Quantum bond vibrations in an acyclic C₁₃H₁₅⁺ skeleton

In a Su–Schrieffer–Heeger model without Coulomb terms, 12 π electrons in all, each of spin ½, move on 13 carbon atoms, bonded along 1–2–3–4–5–6–7–8–9, 3–12–13, 6–11, 7–10. The one-electron matrix h has −t on each of the 12 bonds, and each t is the coordinate of its own untruncated oscillator, with the potential (t − 1)²/κ and the quantum ω. In units of an unstrained bond's hopping, κ = 0.4 and ω = 0.1. Enclose the ground energy E, counted from the free oscillators' zero-point energy.

Bounds are rounded outwards (lower ones down, upper ones up), and both terms of a bond's energy are rounded so as to lower it. The tables' gaps come from the printed numbers.

At t = 1, det(x + h) = x(x − 1)(x + 1)(x⁴ − 4x² + 1)(x⁶ − 7x⁴ + 12x² − 5). The occupied Hückel levels are −2.157, −1.932, −1.314, −1.000, −0.789, −0.518, which before rounding give −15.418. A Lewis structure that doubles 2–3, 4–5, 6–11, 7–10, 8–9, 12–13, at t = 1.4, gives E ≤ −6·2.4 = −14.4.

At any geometry the electrons' energy is at least −tr|X| − μ, with X = h − μ, and tr|X| ≤ tr(A + XA⁻¹X)/2 for every matrix A > 0. That is quadratic in the t's, so H lies above a set of softened harmonic oscillators. For μ = 0 and a diagonal A, each atom adds −A/2. A bond gains −ct², with c the mean of 1/A on its two atoms, and its ground energy is −c/(1 − κc) + (ω/2)(√(1 − κc) − 1).
A = 1.8, as in McClelland's bound, gives E ≥ −13·0.9 − 12(0.7143 + 0.006) = −20.3436. Better, take A = 1.3 on the five atoms with one bond, 1.8 on the five atoms with two bonds and 2.2 on the three atoms with three bonds:
three bonds of type 1–2: c = 155/234, 1 − κc = 86/117, energy −0.9012 − 0.0072
two bonds of type 1–3: c = 175/286, 1 − κc = 108/143, energy −0.8102 − 0.0066
one bond of type 2–2: c = 5/9, 1 − κc = 7/9, energy −0.7143 − 0.006
five bonds of type 2–3: c = 50/99, 1 − κc = 79/99, energy −0.633 − 0.0054
one bond of type 3–3: c = 5/11, 1 − κc = 9/11, energy −0.5556 − 0.0048
So E ≥ −(5·1.3 + 5·1.8 + 3·2.2)/2 − 3·0.9084 − 2·0.8168 − 1·0.7203 − 5·0.6384 − 1·0.5604 = −19.8815.

From above, relaxing the bonds to t = 1 + κp, with p the bond order, moves the levels to −2.64, −2.37, −1.70, −1.35, −1.08, −0.75, at an elastic cost of 2.193. From the unrounded levels, that determinant gives E ≤ −17.590, and mixing in states with one phonon and one electron–hole pair gives E ≤ −17.614 (20 ms). The unrounded levels' HOMO–LUMO gap goes from 0.518 to 0.755. The tables give upper minus lower bound relative to the upper bound's gain over Hückel, here 2.196. The choice A = |X|, with μ at the Fermi level, makes the inequality exact at one geometry. At the relaxed one its diagonal is 1.23, 1.71, 1.87, 1.63, 1.56, 1.99, 1.96, 1.69, 1.27, 1.17, 1.13, 1.71, 1.23. The first two rows are worked above, and each later bound is a separate certificate with a full matrix A.
A | E ≥ | gap
a number | −20.3436 | 124%
by number of bonds | −19.8815 | 103%
|X| with every t ≈ 1.26 | −17.877 | 12%
|X| at the relaxed geometry | −17.714 | 4.6%
optimized (10 ms) | −17.712 | 4.5%

At the relaxed geometry the comparison potential touches the true one and is convex, so for classical nuclei that geometry is the global minimum (to 10⁻⁶ in energy). The optimized A leaves frequencies of 0.70, 0.72, 0.73, 0.73, 0.75, 0.78, 0.82, 0.85, 0.86, 0.88, 0.89, 0.90 times ω. Against the determinant it loses 0.122, 1.8% of that in the potential's minimum and 98.2% in zero-point energy, while the phonon admixture gains 0.024. Uncertified:
bonds | Hückel p | relaxed t | mean t in the lower bound
1–2, 12–13 | 0.85 | 1.35 | 1.34
2–3, 3–12 | 0.48 | 1.18 | 1.18
3–4 | 0.56 | 1.23 | 1.22
4–5 | 0.71 | 1.29 | 1.29
5–6 | 0.49 | 1.18 | 1.18
6–7 | 0.37 | 1.13 | 1.13
6–11 | 0.77 | 1.32 | 1.32
7–8 | 0.41 | 1.15 | 1.15
7–10 | 0.83 | 1.35 | 1.34
8–9 | 0.91 | 1.37 | 1.37

one change | range of relaxed t | E ≥, relaxed A | E ≥, optimized A | E ≤ | gap
ω = 0.03 | as above | −17.628 | −17.628 | −17.598 | 1.4%
ω = 0.3 | as above | −17.960 | −17.942 | −17.656 | 13%
ω = 0.5 | as above | −18.207 | −18.161 | −17.690 | 21%
ω = 1 | as above | −18.822 | −18.672 | −17.757 | 39%
κ = 0.1 | 1.04 to 1.09 | −15.992 | −15.992 | −15.964 | 5.1%
κ = 0.2 | 1.07 to 1.18 | −16.566 | −16.565 | −16.512 | 4.8%
κ = 0.3 | 1.10 to 1.28 | −17.140 | −17.138 | −17.062 | 4.6%
κ = 1.2 | 1.33 to 2.15 | unstable | −22.329 | −22.093 | 3.5%
κ = 1.5 | 1.38 to 2.44 | unstable | −24.081 | −23.796 | 3.4%